How a Zeeman field on N1 polarizes the rest of 2H-1,2,3-triazole

2H-1,2,3-Triazole, C₂H₃N₃, is the planar ring N–NH–N–CH–CH, numbered 1 to 5 in that order. The ring atoms lie on a circle in the yz plane, with z pointing from its centre to N2 and numbers increasing from +z towards +y, and outside bonds are radial. Its bonds, and their symmetric copies, are N1–N2 = 1.32, N3–C4 = 1.32, C4–C5 = 1.43, N–H = 1.01 and C–H = 1.09 Å. Ĥ is the Coulomb Hamiltonian of 6 π electrons (30 more are frozen) in 5 orbitals: π₁² π₂² π₃² of Hartree–Fock (RHF) in cc-pVDZ, and the 2 virtual π combinations closest to the STO-3G space. Its rounded integrals define a finite-basis problem, not the continuum one. Energies are in Eh, with totals counted from E(RHF) = −240.788 Eh. The Fock levels are π₁ −0.646 (44% on N2), π₂ −0.393 (38% each on N1 and N3), π₃ −0.379 (35% on N2), π₄ 0.231 (30% each on N1 and N3) and π₅ 0.325 (38% each on C4 and C5). Percentages are uncertified weights of orbitals on atoms and, below, of vectors in excitations i → a of the RHF determinant (only the largest are listed).

ψ is the lowest of 28 ¹A₁ states (in C₂v), with energy E₀. Let O_b be the π spin S_z on atom b, in Löwdin-orthogonalized projections of the valence STO-3G functions. Adding −εO_a to Ĥ, where a is N1, changes ⟨O_b⟩ by εR_b to first order. Bound R_b, first when b is C5. Bounds are rounded outwards. Widths are taken from the printed bounds; other table entries, intermediate steps and diagnostics use unrounded values.

As an exception, the self-response's ratio to the uncoupled one comes from the printed numbers. Its range is rounded outwards.

R_b = 2⟨f|K⁻¹|g⟩, where K = Ĥ − E₀, and f and g are O_aψ and O_bψ, both triplets. An untimed diagonalization, then verified, supplies ψ and the gap in K ⪰ Δ for each symmetry in which f has a part:
symmetry | states | lowest state | Δ | f consists of | ‖f‖ | ‖g‖ | ⟨f, g⟩
³A₁ | 21 | 69% π₃ → π₄ | 0.254 | 52% π₁ → π₄ and 43% π₂ → π₅ | 0.2514 | 0.2254 | −0.0455
³B₂ | 24 | 82% π₂ → π₄ | 0.217 | 78% π₂ → π₄ and 16% π₁ → π₅ | 0.3045 | 0.3273 | −0.059

For any x and y, with residuals r = f − Kx and s = g − Ky, J = ⟨f, y⟩ + ⟨x, s⟩ is off by ⟨r|K⁻¹|s⟩. As ‖2K⁻¹ − 1/Δ‖ ≤ 1/Δ, R_b lies in 2J + (⟨r, s⟩ ± ‖r‖‖s‖)/Δ, summed over symmetries (Barnsley–Robinson). With x = y = 0 this is (−0.04549 ± 0.2514×0.2254)/0.254 + (−0.05903 ± 0.3045×0.3273)/0.217 ≈ [−1.14, 0.24]. Taking x = f/ω, with f's mean excitation energy ω = 0.357 and 0.248, and y likewise, gives −0.7938 + (−0.002475 ± 0.06658×0.05892)/0.254 + (−0.01072 ± 0.1318×0.1257)/0.217 ≈ [−0.95, −0.76]. Later rows make J stationary in larger spaces: the span of O_cψ over all atoms c, or excitations of the determinant. Widths are relative to the uncertified R_b = −0.847.
x and y | dimension | ms | 2J | centre shift | ± | R_b | relative width | R_a
x = y = 0 | 0 | 3 | 0 | −0.451 | 0.682 | [−1.14, 0.24] | 163% | [0.00, 1.36]
x ∝ f, y ∝ g | 2 | 2 | −0.794 | −0.059 | 0.092 | [−0.95, −0.76] | 22% | [1.10, 1.30]
span of all O_cψ | 4 | 3 | −0.798 | −0.069 | 0.084 | [−0.96, −0.78] | 21% | [1.11, 1.30]
singles | 6 | 3 | −0.71 | −0.286 | 0.397 | [−1.40, −0.59] | 96% | [0.98, 1.76]
up to doubles | 24 | 3 | −0.724 | −0.28 | 0.323 | [−1.33, −0.68] | 77% | [1.05, 1.66]
up to triples | 42 | 3 | −0.84677 | −0.00186 | 0.00189 | [−0.8506, −0.8467] | 0.46% | [1.1817, 1.1881]

The 4 vectors made from the correlated ψ give an interval 3.6 times narrower than the 24 excitations of the determinant.

For all atoms, beside the uncertified sum over uncoupled RHF orbitals:
b | bonds from N1 | ⟨f, g⟩ | uncoupled | x ∝ f, y ∝ g | span of all O_cψ | up to triples | first of all the trial spaces to fix the sign
N1 | 0 | 0.1559 | 0.339 | [1.10, 1.30] | [1.11, 1.30] | [1.1817, 1.1881] | x ∝ f, y ∝ g
N2 | 1 | −0.0354 | −0.066 | [−0.166, −0.117] | [−0.148, −0.115] | [−0.1329, −0.1318] | x ∝ f, y ∝ g
C5 | 1 | −0.1045 | −0.200 | [−0.95, −0.76] | [−0.96, −0.78] | [−0.8506, −0.8467] | x ∝ f, y ∝ g
N3 | 2 | −0.0296 | −0.072 | [−0.56, −0.35] | [−0.55, −0.36] | [−0.4391, −0.4327] | x ∝ f, y ∝ g
C4 | 2 | 0.0135 | −0.001 | [0.14, 0.34] | [0.16, 0.34] | [0.2301, 0.2339] | x ∝ f, y ∝ g

Alternation of the sign with the number of bonds provably fails at N3. By the best bounds on R_a, the self-response is 3.48 to 3.51 times the uncoupled one.